Hydrogen in a spherical cavity with a Robin wall: Temple and Lehmann bounds

In atomic units, H = −½∇² − 1/r acts in the 3D continuum region r < 2, with ∂ψ/∂r = −0.25ψ at r = 2. Enclose E, the lowest level with ℓ = 0. Levels are counted within that sector.

Bounds, including intermediate ones, are rounded outwards (lower ones down, upper ones up). Gaps and percentages come from the printed numbers.

If E < ρ ≤ E₂, the second level, then (H − E)(H − ρ) ≥ 0. That gives Temple's E ≥ ⟨H⟩ − variance/(ρ − ⟨H⟩) whenever ⟨H⟩ < ρ. A polynomial with one node whose local energy Hψ/ψ is proved to exceed 1.16 shows that E₂ does too. Rounding down, take ρ = 1.1.

Put r = 2x and write the radial function as f(x). On 0 < x < 1,
  Hf = [−x f″ − 2f′ − 4f]/(8x).
The measure is x² dx, and f needs f′(1) = −½f(1). The first three basis functions are
  f₁ = 3 − x,  Hf₁ = −(5/4)/x + 1/2
  f₂ = 5x − 3x²,  Hf₂ = −(5/4)/x − 1/4 + (3/2)x
  f₃ = 7x² − 5x³,  Hf₃ = −21/4 + 4x + (5/2)x²
i, j | ⟨fᵢ, fⱼ⟩ | ⟨fᵢ, Hfⱼ⟩ | ⟨Hfᵢ, Hfⱼ⟩
1, 1 | 17/10 | −13/12 | 49/48
1, 2 | 29/20 | −197/240 | 89/96
2, 2 | 9/7 | −67/120 | 109/120
1, 3 | 131/105 | −157/240 | 17/24
2, 3 | 191/168 | −673/1680 | 361/480
3, 3 | 37/36 | −383/1680 | 1451/1680

Alone, f₁ has ⟨H⟩ = −65/102 ≈ −0.6373 and variance 0.1944. Subtracting 0.1944/1.737 ≈ 0.1119 gives E ≥ −0.750.
The 2×2 secular equation 3728ε² − 1720ε − 3087 = 0 has roots −0.70807 and 1.1695 (rounded up), so E ≤ −0.70807. Lehmann's vector, which maximizes the Temple bound, is near
  f = 3f₁ − 2f₂ = 9 − 13x + 6x²,
  Hf = −(5/4)/x + 2 − 3x,
with ⟨H⟩ = −448/639 ≈ −0.70110 and variance 0.06578. Subtracting 0.06578/1.801 ≈ 0.03652 gives E ≥ −0.7377.
The 3×3 secular equation 21088ε³ − 140336ε² + 42000ε + 108759 = 0 has roots −0.71236, 1.1679 and 6.1994 (rounded up), so E ≤ −0.71236. Lehmann's vector is near
  f = 13f₁ − 12f₂ + 3f₃ = 39 − 73x + 57x² − 15x³,
  Hf = −(5/4)/x − 25/4 − 6x + (15/2)x²,
with ⟨H⟩ = −53117/75180 ≈ −0.706531 and variance 0.013530. Subtracting 0.013530/1.8065 ≈ 0.007490 gives E ≥ −0.71403.

More polynomials close the gap, which is given relative to Δ = E₂ − E ≈ 1.88:
functions | Ritz upper | Temple with Ritz's vector | Lehmann lower | gap/Δ | seconds
1 | −0.63 | −0.75 | −0.75 | 0.064 | 0.002
2 | −0.708 | −0.739 | −0.738 | 0.016 | 0.002
3 | −0.7123 | −0.7155 | −0.7139 | 8.5e-4 | 0.003
4 | −0.712562 | −0.712668 | −0.712630 | 3.6e-5 | 0.005
6 | −0.712566079 | −0.712566114 | −0.712566098 | 1.0e-8 | 0.006

At ρ = 1.1, raising the lower bound from −0.7139 to −0.712566098 closes 83% of the 3-function gap.

Local-energy bounds on the same level as the outer wall moves:
outer wall's r | lower | upper
1.4 | −0.9367 | −0.9366
1.8 | −0.7690 | −0.7689
2 | −0.7126 | −0.7125
2.6 | −0.6041 | −0.6040
Enlarging the cavity from 1.4 to 1.8 raises the level, which couldn't happen with ψ = 0 on that wall.